Boundary terms in a cluster bound for the Hubbard model on the dimerized chain at n = 5/6

Spin-½ electrons move on an infinite one-dimensional lattice with sites A and B in each cell. Each cell's bonds, with the far end's cell offset in brackets, are of two types:
  α (strong): A–B, with t = 1
  β (weak): B–A(1), with t = 0.7
Each site has two bonds.

  H = −Σ_bonds t T_ij + Σ_sites U d_i,

with T_ij = Σ_σ (c†_iσ c_jσ + h.c.), n_i = n_i↑ + n_i↓ and d_i = n_i↑ n_i↓. Here U = 6. There are n = 5/6 electrons per site, or 5/3 per cell, and e is the ground-state energy per site.

Take the cluster A0 B0 A1 B1 A2, with sites numbered 1 to 5 in that order. Sites are named by position, so B1 is site B of cell 1. Which equalities between the means of equivalent operators raise its lower bound on e most, once the weights of H's own terms are optimized?

Bounds are rounded outwards (lower ones down, upper ones up). Gaps and percentages come from the printed numbers.

Averaging a ground state over the lattice's symmetries keeps its energy and gives equivalent terms equal means. All sites are equivalent. So if a cluster operator h has the same total coefficient, for each type of term, as one cell of H − μ Σ n_i, then 2e − (5/3)μ = ⟨h⟩, which is at least the lowest level λ of h over all sectors of particle number and Sᶻ. Each bound has its own best μ, and a cluster's means refer to a mixture of the lowest states of h with the right density. The cluster has the bonds α 12 34, β 23 45. Equal weights give
  h = −0.5(T_12 + T_34) − 0.35(T_23 + T_45) + 2.4(d_1 + d_2 + d_3 + d_4 + d_5) − μ[0.4(n_1 + n_2 + n_3 + n_4 + n_5)],
and e ≥ −0.6189 at μ ≈ 1.15. The largest sector has 100 states. Some of the means that should agree are (uncertified)
  d_1 0.041, d_2 0.058, d_3 0.037, d_4 0.050, d_5 0.015;
  T_12 1.207, T_34 1.070;
  T_23 0.731, T_45 0.931;
  n_1 0.894, n_2 0.875, n_3 0.744, n_4 0.812, n_5 0.842.
The optimized weights, at μ = 1.08, round to
  h = −0.4 T_12 − 0.6 T_34 − 0.57 T_23 − 0.13 T_45 + 1.45 d_1 + 3.37 d_2 + 4.18 d_3 + 2.74 d_4 + 0.26 d_5 − 0.25 n_1 − 0.61 n_2 − 0.73 n_3 − 0.45 n_4 − 0.12 n_5.
With 0, 1, 2, … electrons the lowest levels are about 0.00, −1.50, −2.44, −2.79, −2.949, −2.950, −2.79, −1.46, 0.72, 3.73, 7.68. The proved minimum gives e ≥ [−2.9498 + 1.08 × 5/3]/2 = −0.5749. A separate certificate, not shown, has less rounded coefficients, and its own minimum over all particle numbers gives −0.5745.

Upper bounds come from trial states. Uncorrelated sites, filled at random so as to minimize just the on-site terms, have energy 0. A Hartree–Fock state in a tripled cell (local spins up to 0.46, a net spin of 0.07 per site, densities that differ by up to 0.44 on equivalent sites) gives e ≤ −0.3720. Matrix-product states of bond dimension 16, 40 and 100 give e ≤ −0.5247, −0.5277 and −0.5282. A gap is the distance from a lower bound to −0.5282, relative to the energy 0.5282 gained over the uncorrelated sites.

If operators F and G are equivalent in the lattice, a multiple of F − G may be added to h, and the best one forces ⟨F⟩ = ⟨G⟩. We write S_i for the spin at i, X_ij = Σ_σ (c†_iσ c_jσ + h.c.) n_i,−σ, Y_ij = Σ_σ (c†_iσ c_jσ + h.c.)(n_i,−σ − n_j,−σ)², S_ij = ½ c†_i σ c_j + h.c. (σ being the Pauli matrices) and R_kij = c†_k↑ c†_k↓ (c_i↓ c_j↑ + c_j↓ c_i↑) + h.c. For the five types of operator whose means disagree most, among simple ones on up to three orbitals, imposing just the most violated relation gives
  n_4 T_35 − n_3 T_24, with mean 0.113: e ≥ −0.5718;
  T_35 − T_24, with mean 0.113: e ≥ −0.5725;
  n_2 T_35 − n_5 T_24, with mean 0.094: e ≥ −0.5731;
  S_1·S_23 − S_3·S_45, with mean 0.079: e ≥ −0.5682;
  X_54 − X_45, with mean 0.074: e ≥ −0.5730.
Each step below makes such trials and keeps the best, reoptimizing all coefficients. An arrow is a translation, and ~ another symmetry.
step | F | G | their sites | ⟨F⟩, ⟨G⟩ before | both after | lower bound | its rise as a share of the starting gap
1 | S_1·S_23 | S_3·S_45 | A0 B0 A1 → A1 B1 A2 | −0.152, −0.231 | −0.171 | −0.5682 | 14%
2 | T_35 | T_13 | A1 A2 → A0 A1 | 0.372, 0.301 | 0.326 | −0.5670 | 2.6%
3 | X_12 | X_21 | A0 B0 ~ B0 A0 | 0.353, 0.300 | 0.331 | −0.5654 | 3.5%
4 | X_54 | X_45 | A2 B1 ~ B1 A2 | 0.302, 0.250 | 0.275 | −0.5644 | 2.2%
5 | Y_23 | Y_45 | B0 A1 → B1 A2 | 0.517, 0.497 | 0.508 | −0.5638 | 1.3%
6 | X_41 | X_14 | B1 A0 ~ A0 B1 | −0.077, −0.101 | −0.083 | −0.5636 | 0.4%
7 | R_345 | R_123 | A1 B1 A2 → A0 B0 A1 | 0.079, 0.062 | 0.073 | −0.5633 | 0.6%
8 | n_5 T_34 | n_3 T_12 | A2 A1 B1 → A1 A0 B0 | 0.804, 0.792 | 0.800 | −0.5631 | 0.4%
9 | n_2 S_4·S_5 | n_5 S_2·S_3 | B0 B1 A2 ~ A2 B0 A1 | −0.198, −0.215 | −0.212 | −0.5629 | 0.4%
10 | n_4 T_35 | n_3 T_24 | B1 A1 A2 ~ A1 B0 B1 | 0.147, 0.120 | 0.134 | −0.5628 | 0.2%
11 | S_3·S_14 | S_2·S_14 | A1 A0 B1 ~ B0 A0 B1 | −0.075, −0.084 | −0.079 | −0.5627 | 0.2%
12 | X_25 | X_52 | B0 A2 ~ A2 B0 | −0.096, −0.112 | −0.097 | −0.5627 | 0%

At step 5 the largest mismatch, 0.026 between n_4 T_35 and n_3 T_24, would have gained 0.0001, against 0.0006 for the one kept.

Optimizing the weights of H's terms imposes 10 relations and gives −0.5745. Whole families, with P_ij = c†_i↑ c†_i↓ c_j↓ c_j↑ + h.c., add to that:
family | more relations | lower bound | share of that gap closed
+ S_k·S_ij | 12 | −0.5652 | 20%
+ X_ij | 12 | −0.5666 | 17%
+ n_k T_ij | 12 | −0.5692 | 11%
+ n_k S_i·S_j | 12 | −0.5695 | 11%
+ n_i d_j | 12 | −0.5701 | 10%
+ T_ij | 2 | −0.5710 | 7.6%
+ Y_ij | 4 | −0.5720 | 5.4%
+ d_k T_ij | 12 | −0.5724 | 4.5%
+ d_k S_i·S_j | 12 | −0.5725 | 4.3%
+ P_ij | 4 | −0.5729 | 3.5%
+ S_i·S_j | 4 | −0.5729 | 3.5%
+ R_kij | 12 | −0.5731 | 3.0%
+ n_i n_j | 4 | −0.5734 | 2.4%
+ n_k n_i n_j | 4 | −0.5738 | 1.5%
+ the families on up to two orbitals together | 46 | −0.5626 | 26%
+ the families on up to three orbitals together | 122 | −0.5613 | 29%
The first eight families' largest mismatches at the optimized weights are S_1·S_23 −0.152 against S_3·S_45 −0.231; X_54 0.295 against X_45 0.221; n_4 T_35 0.222 against n_3 T_24 0.109; n_5 S_3·S_4 −0.242 against n_3 S_1·S_2 −0.270; n_5 d_4 0.021 against n_4 d_5 0.013; T_35 0.414 against T_24 0.301; Y_35 0.147 against Y_13 0.111; d_4 T_35 −0.015 against d_2 T_13 −0.024.
The family d_i d_j, with four relations, gains next to nothing alone and has no row. The last row took 8 s from a warm start, and the twelve chosen relations reach 89% of its gain over their starting point.

The gap 0.0331 of the best bound splits among the terms of H by the difference of their uncertified means:
term | coefficient per site | mean in the bound | in the best trial state | part of the gap
d_i | 6 | 0.0378 | 0.0355 | −0.014
T_ij on α bonds | −0.5 | 0.9875 | 1.0041 | −0.008
T_ij on β bonds | −0.35 | 0.8412 | 0.6830 | 0.055

Result: −0.5613 ≤ e ≤ −0.5282, a gap of 6.3%. The lower bound comes from adding the families on up to three orbitals together, by a separate certificate that is not shown. The best mean-field energy found, −0.3720, is too high by 0.1562 to 0.1893.